The transverse-field Ising model on a polyhedron of 14 triangles and 1 hexagon, at Γ = 1

With Pauli matrices on 11 sites, H = C − Γ Σ Xᵢ and C = Σ J ZᵢZⱼ over 24 bonds:
J = 2 on 1–2, 1–6, 2–3, 3–4, 4–5, 5–6, 8–10, 10–11
J = 1 on 2–8, 2–9, 3–9, 3–11, 5–7, 5–11, 6–7, 6–8, 7–8, 7–10, 7–11, 8–9, 9–10, 9–11
J = −1 on 1–8, 4–11
Bound the lowest energy E₀.

Bounds are rounded outwards (lower ones down, upper ones up), and the values g(b) are rounded down before they are summed. Errors come from the printed bounds.

C is least, −20, in 4 configurations, such as {1,3,5,7,8,9} down, which frustrates 3–9, 5–7, 7–8, 8–9, 10–11. So −20 − 11×1 = −31 ≤ E₀ ≤ −20. Give each site half of its bonds' energy, of size at most ½Σ|J|. Xᵢ anticommutes with that, so E₀ ≥ −4×√(1² + 2.5²) − 5×√(1² + 3²) − 2×√(1² + 3.5²) ≥ −33.862. That ignores frustration. Sharing out only 0.25C, and bounding the rest by C's minimum, E₀ ≥ −0.75×20 − 4×√(1² + 0.625²) − 5×√(1² + 0.75²) − 2×√(1² + 0.875²) ≥ −28.625.

No off-diagonal element is positive, so E₀ ≥ min Hψ/ψ over configurations, for any ψ > 0 (Barta). Take ψ = r^(C/2) with r = 0.743. If flipping site i raises C by 2bᵢ, then Hψ/ψ = Σ g(bᵢ) with g(b) = −b/2 − 0.743ᵇ, which is at least −3.626 at b = 7, −3.169 at 6, −2.727 at 5, −2.305 at 4, −1.911 at 3, −1.553 at 2, −1.243 at 1, −1 at 0, −0.846 at −1, −0.812 at −2, −0.938 at −3, −1.282 at −4, −1.917 at −5, −2.944 at −6, −4.5 at −7. The worst configuration at 8 of the 22 values of C:
C | configurations | down spins of the worst | Hψ/ψ
−20 | 4 | {1,3,5,7,8,9} | 2g(6) + 2g(5) + 2g(4) + 2g(3) + g(2) + 2g(1) ≥ −24.263
−18 | 12 | {1,3,5,7,8} | 2g(6) + 3g(5) + 2g(4) + 2g(1) + g(0) + g(−1) ≥ −23.461
−16 | 14 | {1,3,5,8} | g(7) + 2g(6) + 2g(5) + 2g(4) + 3g(−1) + g(−2) ≥ −23.378
−6 | 168 | {1,5,7,8} | g(6) + 2g(5) + g(4) + 2g(1) + 2g(0) + g(−1) + g(−3) + g(−6) ≥ −20.142
−2 | 212 | {1,3,5} | 2g(6) + g(5) + g(3) + 2g(2) + g(−1) + 2g(−3) + g(−6) + g(−7) ≥ −24.248
2 | 244 | {1,4,8} | g(7) + g(5) + g(3) + 2g(0) + 3g(−2) + 2g(−3) + g(−7) ≥ −19.076
8 | 104 | {1,3,4,5} | g(3) + 4g(2) + 3g(−3) + g(−5) + g(−6) + g(−7) ≥ −20.298
28 | 2 | {} | 2g(−3) + 4g(−5) + 5g(−6) ≥ −24.264
The other 14 values of C give at least −23.556, so Barta's bound is E₀ ≥ −24.264.

The eigenvector certifies −22.55415 ≤ E₀ ≤ −22.55414. It has mean X ≈ 0.43, and weight ≈ 0.45 on the 4 minima of C. Optimized Barta and Rayleigh bounds, with sizes counted after symmetry, and errors from that upper end relative to the 2.55414 that it gains below −20:
  log ψ ∝ C (1 parameter): −24.258 (67%) and −21.869 (27%)
  a weight per bond (8 parameters): −23.442 (35%) and −22.283 (11%)
  + ZᵢZⱼ at distance 2 (17 parameters, 0.1 s): −22.876 (13%) and −22.488 (2.6%)
  + all ZᵢZⱼ (20 parameters): −22.830 (11%) and −22.506 (1.9%)
  + any function of each bᵢ (35 parameters, 0.3 s): −22.598 (1.7%) and −22.533 (0.83%)
Minimizing ⟨H⟩ subject only to ⟨O†O⟩ ≥ 0 needs no enumeration. It gives −23.365 (32%; 65 moments) with O spanned by 1 and single Paulis, −23.365 (32%; 175 moments) with bond ZZ too and −22.792 (9.3%; 1329 moments, 2 s) with all bond strings.

The two simple lower bounds at other fields, each retuned, with wC shared out among the sites and the rest bounded by C's minimum:
Γ | w | anticommutation ≥ | r | Barta ≥ | E₀ ≤
0.25 | 0.05 | −22.19 | 0.593 | −20.61 | −20.15
3 | 0.8 | −45.84 | 0.8685 | −40.42 | −37.14
10 | 1 | −114.63 | 0.9529 | −112.82 | −111.18